Local-energy lower bounds in the M = 0⁺ sector of charges −1, −1, +2 with masses 6, 1, 12 in a plane

Particles 1, 2 and 3 have charges −1, −1, +2 and masses 6, 1, 12, and move in a continuous plane, with 1/r potentials. With ħ = 1,
H = p₁²/12 + p₂²/2 + p₃²/24 − 2/r₁ − 2/r₂ + 1/r₁₂,
where r₁ and r₂ are measured from particle 3 and p₃ = −p₁ − p₂.
The M = 0⁺ sector has angular momentum 0 and even parity under reflection. Its continuum starts at E∞ = −32, the 1s energy of the pair (1, 3), whose reduced mass is 4. Bound the bottom E₁ of its spectrum from below without knowing any higher level, with gaps relative to the binding energy B = E∞ − E₁.

Bounds and the final range are rounded outwards (lower ends down, upper ends up). Gaps come from the printed numbers.

Barta's inequality. Take φ = exp(−S), which needn't be normalizable. Writing ψ = φf gives ⟨H⟩ = ∫ |φ|² Σᵢ|∇ᵢf|²/(2mᵢ) + ⟨Hφ/φ⟩, so E₁ is at least the infimum of the local energy Hφ/φ = V + Σᵢ(ΔᵢS − |∇ᵢS|²)/(2mᵢ). The poles of the potential V cancel if S's slope in each distance is exactly that pair's reduced mass times its attraction, divided by ½ (in a plane), here 4 × 2/0.5, (12/13) × 2/0.5 and −(6/7) × 1/0.5. That gives S₀ = 16r₁ + (48/13)r₂ − (12/7)r₁₂ and, with θᵢ the angle at particle i,
Hφ/φ = −3740/91 + (32/7) cos θ₁ + (576/91) cos θ₂ − (64/13) cos θ₃.
This is least on a straight line, since a stationary triangle would need all three cosines' coefficients to share a strict sign. With particle 1, 2 or 3 in the middle it is −4028/91, −4348/91 or −2300/91, so E₁ ≥ −4348/91. Dropping the repulsion and p₃² gives −56, which is worse. From above, 111 Hylleraas terms give E₁ ≤ −34.0730, which sets the scale B ≈ 2.073.

Cubic corrections. Take S = S₀ + P/(ℓ² + r₁² + r₂²) with ℓ = 0.3, where the cubic P leaves those slopes unchanged wherever two particles meet. Hφ/φ is concave in P, so the best P solves a convex problem. Its terms were dropped one at a time, always the one least missed on a sample of triangles. The table admits them in the reverse order, and gives the best bound so far:
term added | E₁ ≥ | gap/B
r₁₂² | −4348/91 | 6.6
r₂³ | −4348/91 | 6.6
r₁³ | −43.2 | 4.4
r₂(r₁² − r₁₂²) | −39.26 | 2.5
r₁(r₂² − r₁₂²) | −38.82 | 2.3
r₁₂³ | −38.63 | 2.2
[r₁r₂(r₁ + r₂ − r₁₂) + r₁₂(r₁² + r₂²)/2] | −37.79 | 1.8
r₁₂(r₁² − r₂²) | −37.77 | 1.8
r₁² | −37.73 | 1.8
r₂² | −37.73 | 1.8
With all the terms, ℓ = 0.05 gives −40.21, ℓ = 0.1 gives −38.95 and ℓ = 0.8 gives −38.51.

Certificates. Clearing denominators turns Hφ/φ − E into a polynomial of degree 11, and its Bernstein coefficients are checked to be nonnegative on boxes of size and shape that cover all triangles, however large. With P's coefficients rounded, which can cost a little,
P = 0.5r₁₂² − 2.7r₁³ − 2.5r₂³ proves E₁ ≥ −43.27;
P = 0.43r₁₂² − 2.5r₁³ − 1.3r₂³ − 1.1r₂(r₁² − r₁₂²) proves E₁ ≥ −39.38;
P = 0.43r₁₂² − 3.8r₁³ − 2.4r₂³ − 1.2r₁₂³ − 1.3r₁(r₂² − r₁₂²) − 2.2r₂(r₁² − r₁₂²) + 2.2[r₁r₂(r₁ + r₂ − r₁₂) + r₁₂(r₁² + r₂²)/2] proves E₁ ≥ −37.9. On a few triangles, the local energy of S₀ compares as follows with that for the last P, whose three parts use the unrounded slopes:
r₁, r₂, r₁₂ | Hφ/φ for S₀ | S's three slopes | V | terms linear in S | quadratic term | Hφ/φ
0.1, 0.2, 0.1 | −44.3 | 15.5, 2.40, −0.464 | −20.00 | 23.62 | −36.36 | −32.74
0.1, 0.2, 0.2 | −35.6 | 15.4, 2.57, 0.193 | −25.0 | 23.6 | −34.5 | −35.9
0.1, 0.2, 0.3 | −25.3 | 15.4, 2.93, 0.336 | −26.667 | 22.831 | −32.389 | −36.225
0.1, 0.5, 0.6 | −25.3 | 15.9, 1.25, 0.777 | −22.3 | 19.9 | −34.1 | −36.5
0.2, 0.1, 0.1 | −47.8 | 13.5, 3.66, −0.593 | −20.0000 | 25.8644 | −35.2156 | −29.3512
0.3, 0.4, 0.5 | −33.3 | 13.7, 2.41, 0.671 | −9.67 | 5.34 | −29.05 | −33.38
0.4, 0.5, 0.1 | −44.3 | 14.2, 2.63, −0.944 | 1.0 | 2.6 | −32.2 | −28.6
0.5, 0.2, 0.4 | −42.0 | 11.7, 4.39, 0.230 | −11.5 | 14.6 | −30.5 | −27.4

What holds the cubic bound down at ℓ = 0.3. The dual optimum (uncertified) is a distribution over the triangles where Hφ/φ is least. Each row merges nearby triangles and shows the heaviest:
weight | r₁, r₂, r₁₂
44% | 0.104, 0.296, 0.367
27% | ≈ 0, 0.203, 0.203 (flat)
10% | 0.0883, ≈ 0, 0.0883 (flat)
7% | infinitely large, as 1.00 : 0.91 : 0.09 (flat)
4% | 0.0450, 0.0450, ≈ 0 (flat)
4% | infinitely large, as 1.00 : 0.60 : 0.40 (flat)
4% | all others

Higher degrees. Take S = S₀ + P/(ℓ² + r₁² + r₂²)ⁿ, with P of degree 2n + 1 and ℓ from a coarse scan:
n | coefficients | ℓ | E₁ ≥ | gap/B | seconds
1 | 10 | 0.3 | −37.73 | 1.8 | 2
2 | 40 | 0.1 | −34.465 | 0.19 | 9
3 | 98 | 0.1 | −34.1524 | 0.038 | 50
So −34.1524 ≤ E₁ ≤ −34.0730. The binding energy lies between 2.0730 and 2.1524.